Rabi model: lowest level of a sector

A doublet (σz = ±1, σ₊ = σ₋† = |↑⟩⟨↓|) couples to an untruncated oscillator a. In units of a's quantum,
H = a†a + σz + 1.5(a + a†)(σ₊ + σ₋).
Enclose the lowest energy E among the states that H connects to |0,↓⟩ (no quanta).

Bounds are rounded outwards (lower ones down, upper ones up). Gaps, misses and percentage errors come from the printed numbers.

aσ₊ annihilates |0,↓⟩, and a†σ₊ and a†σ₋ alternately generate |0,↓⟩, |1,↑⟩, |2,↓⟩, |3,↑⟩, |4,↓⟩, …. In this chain d(n) = ⟨n|H|n⟩ and β(n) = ⟨n−1|H|n⟩², counting sites from 0.
|2j,↓⟩: d(2j) = 2j − 1, β(2j) = 2.25(2j).
|2j+1,↑⟩: d(2j+1) = (2j+1) + 1 = 2j + 2, β(2j+1) = 2.25(2j+1).
Thus d = −1, 2, 1, 4, 3, 6, 5, 8, … and β = 0, 2.25, 4.5, 6.75, 9, 11.25, 13.5, 15.75, ….

For any weight q > 0, a link can lower the energy by at most qψ(n)² + (β/q)ψ(n−1)², by a completed square. So H ≥ diag R, with R(n) = d(n) − q(n) − β(n+1)/q(n+1) and q(0) = 0. The weights q(2j) = 2j and q(2j+1) = 2j+1 give
R(2j) = 2j − 1 − 2j − 2.25 = −3.25,
R(2j+1) = 2j + 2 − (2j+1) − 2.25 = −1.25.
So R = −3.25, −1.25, −3.25, −1.25, −3.25, … and E ≥ R(0) = −3.25.

Now keep sites 0 to 10 exact. For the tail, q(2j) = 0.75(2j) and q(2j+1) = 0.9(2j+1) give
R(2j) = 2j − 1 − 0.75(2j) − 2.5 = 0.5j − 3.5,
R(2j+1) = 2j + 2 − 0.9(2j+1) − 3 = 0.2j − 1.9.
Beyond site 10, R(n) ≥ R(11) = −0.9 ≥ x = −2.394, so there the pivots of H − x, eliminated inwards by p(n) = d(n) − x − β(n+1)/p(n+1), are at least q(n). From q(11) = 9.9, rounding down:
p(10): 11.394 − 24.75/9.9 → 8.894
p(9): 12.394 − 22.5/8.894 → 9.864
p(8): 9.394 − 20.25/9.864 → 7.341
p(7): 10.394 − 18/7.341 → 7.942
p(6): 7.394 − 15.75/7.942 → 5.41
p(5): 8.394 − 13.5/5.41 → 5.898
p(4): 5.394 − 11.25/5.898 → 3.486
p(3): 6.394 − 9/3.486 → 3.812
p(2): 3.394 − 6.75/3.812 → 1.623
p(1): 4.394 − 4.5/1.623 → 1.621
p(0): 1.394 − 2.25/1.621 → 0.005
All are positive, so E ≥ −2.394. The state ψ = (82, −76, 100, −68, 59, −33, 23, −11, 6, −3, 1) has Σψ² = 32390 and Σdψ² = −6724 + 11552 + 10000 + 18496 + 10443 + 6534 + 2645 + 968 + 252 + 90 + 9 = 54265, and the links subtract 2(6232√2.25 + 7600√4.5 + 6800√6.75 + 4012√9 + 1947√11.25 + 759√13.5 + 253√15.75 + 66√18 + 18√20.25 + 3√22.5) ≥ 131742, so ⟨H⟩ ≤ (54265 − 131742)/32390 ≤ −2.392.

The coupling lowers the level by S = d(0) − E ≈ 1.39. Each row is a separate certificate, whose pivots keep more digits than the worked ones.
last site kept | lower (pivots) | upper (chain cut there) | gap/S | time
1 | −3.00 (tail) | −1.62 | 0.99 | 4 ms
3 | −2.50 (tail) | −2.14 | 0.26 | 4 ms
5 | −2.413 | −2.341 | 0.052 | 4 ms
8 | −2.3932 | −2.3905 | 0.0019 | 5 ms
12 | −2.3924418 | −2.3924364 | 3.9e-6 | 4 ms
15 | −2.392440669 | −2.392440644 | 1.8e-8 | 4 ms
(tail): set by the least R further out.

The bound −3.25 misses by 62% of S, of which 84% is ⟨R⟩ − R(0) and 16% the dropped squares. Uncertified, ⟨a†a⟩ ≈ 1.96 and ⟨σz⟩ ≈ −0.278.

Second-order perturbation theory about site 0 gives −1 − 2.25/3 ≈ −1.750, which is too high by 46% of S. Fourth order adds (2.25/3²)(2.25/3 − 4.5/2) ≈ −0.375, and the sum, −2.125, is too high by 19% of S. Without the odd links (rotating-wave approximation) the lowest level is the unpaired |0,↓⟩, at −1, which is too high by 100% of S.

With the couplings scaled by λ, new round weights, and the miss and S taken from each row's upper bound:
λ | bound from the least R | E | its miss/S
0.25 | −1.1875 | [−1.0485, −1.0484] | 287%
0.5 | −1.563 | [−1.216, −1.215] | 162%
1.5 | −6.63 | [−5.12, −5.11] | 37%
2 | −10.000 | [−9.029, −9.028] | 12%
3 | −21.250 | [−20.263, −20.262] | 5.1%